Seven pairs in 14 levels of a triaxial oscillator, with constant pairing

A grain has 14 twofold levels at ε₁, …, ε₁₄ = 0, 0.6, 1.8, 5.3, 5.9, 6.5, 7.1, 7.7, 8.9, 11.2, 11.8, 12.4, 12.4, 13. With b_i† creating a pair in level i and n_i = b_i†b_i = 0 or 1, H = Σ 2ε_i n_i − Σ G_ij b_i†b_j, where G_ij = 0.2 for all i and j. Bound the lowest energy E of 14 electrons that are all paired (3,432 states).

Bounds are rounded outwards (lower ones down, upper ones up). Gaps come from the printed numbers.

The best single filling of seven levels gives E ≤ 54.4 − 1.4 = 53. Second-order perturbation theory lowers that by 0.2²/1.2 + 0.2²/2.4 + 0.2²/3.6 + 0.2²/3.6 + … (49 terms) ≈ 0.213, to 52.787, which the bounds below show to be over E. ⟨H⟩ is linear in the positive matrix P_ij = ⟨b_i†b_j⟩ of trace 7, and a single pair's energies are ≥ −0.30, 0.99, 3.39, 10.30, …, so E ≥ 7·(−0.30) = −2.10. Yang's cap of 7·8/14 = 4 on P's eigenvalues gives E ≥ 4·(−0.30) + 3·0.99 ≥ 1.77.

Projected BCS gives E ≤ 52.7099 and diagonalization gives E ≤ 52.6884, a gain of 0.3116 on the single filling, and gaps are shares of that. Minimizing ⟨H⟩ under more and more conditions that every state obeys (⪰ 0 marks a Gram matrix) gives lower bounds:
(1) P ⪰ 0, ⟨n_i⟩ ≤ 1 and Σ⟨n_i⟩ = 7 (105 moments, 30 ms): E ≥ 42.3889, gap 3305%. This optimum has |P(1,2)| = 1.00, above √((1 − ⟨n₁⟩)(1 − ⟨n₂⟩)) = √((1 − 1.00)(1 − 1.00)), which (2) forbids.
(2) Holes, ⟨b_i b_j†⟩ ⪰ 0 (105 moments, 40 ms): E ≥ 52.6801, gap 2.7%.
(3) Positive density matrices for all 91 sets of two levels (196 moments, 0.3 s): E ≥ 52.6801, no gain to these digits.
(4) ⟨n_i n_j⟩ ⪰ 0 and Σ_j ⟨n_i n_j⟩ = 7⟨n_i⟩ (196 moments, 0.3 s): E ≥ 52.6816, gap 2.2%. This optimum violates (5), with the eigenvalue −0.0021 at k = 7.
(5) The 28 matrices ⟨m b_i†b_j + (1 − m) b_j b_i†⟩ ⪰ 0, with m = n_k or 1 − n_k and i, j ≠ k (196 moments, 0.4 s): E ≥ 52.6821, gap 2.0%.
(6) Both halves of (5) separately, with Σ_(k≠i,j) ⟨n_k b_i†b_j⟩ = 6 P_ij for i ≠ j (1,288 moments, 2 s): E ≥ 52.6847, gap 1.2%.
At (5), dropping (2) gives 52.6689, (3) gives 52.6801 and (4) gives 52.6818.

Some of the moments at some of these optima (uncertified), beside the trial states':
optimum | (1) | (2) | (4) | (6) | projected BCS | diagonalization
⟨n₁⟩ | 1.00 | 1.00 | 1.00 | 1.00 | 1.00 | 1.00
⟨n₄⟩ | 1.00 | 0.99 | 0.99 | 0.99 | 0.99 | 0.99
⟨n₅⟩ | 1.00 | 0.99 | 0.99 | 0.99 | 0.99 | 0.99
⟨n₆⟩ | 1.00 | 0.97 | 0.98 | 0.98 | 0.98 | 0.98
⟨n₇⟩ | 0.58 | 0.93 | 0.93 | 0.93 | 0.95 | 0.93
⟨n₈⟩ | 0.24 | 0.09 | 0.09 | 0.09 | 0.07 | 0.08
⟨n₉⟩ | 0.08 | 0.02 | 0.02 | 0.02 | 0.02 | 0.02
⟨n₁₀⟩ | 0.03 | 0.004 | 0.004 | 0.004 | 0.004 | 0.004
⟨n₁₁⟩ | 0.02 | 0.003 | 0.003 | 0.003 | 0.003 | 0.003
⟨n₁₄⟩ | 0.01 | 0.002 | 0.002 | 0.002 | 0.002 | 0.002
P(7,1) | 0.76 | 0.01 | 0.01 | 0.01 | 0.01 | 0.01
P(7,6) | 0.76 | 0.04 | 0.04 | 0.04 | 0.03 | 0.04
P(7,8) | 0.38 | 0.24 | 0.23 | 0.22 | 0.17 | 0.22
P(7,9) | 0.22 | 0.10 | 0.08 | 0.09 | 0.09 | 0.09
P(7,14) | 0.09 | 0.03 | 0.03 | 0.03 | 0.03 | 0.03
P's top eigenvalue | 7.00 | 1.16 | 1.15 | 1.14 | 1.13 | 1.14

In all, E is 52.6847 to 52.6884, with the lower bound from step (6), whose own certificate isn't printed. Other sectors are bounded by separate runs of step (6) and of the trial states. A single electron added to level 8 blocks it and brings ε = 7.7, for an energy of 60.5316 to 60.5324, while 7 pairs have 52.6847 to 52.6884 and 8 have 67.9655 to 67.9671. The first minus the mean of the other two, an odd–even difference, is 0.2038 to 0.2073, so an unpaired electron in this level costs energy.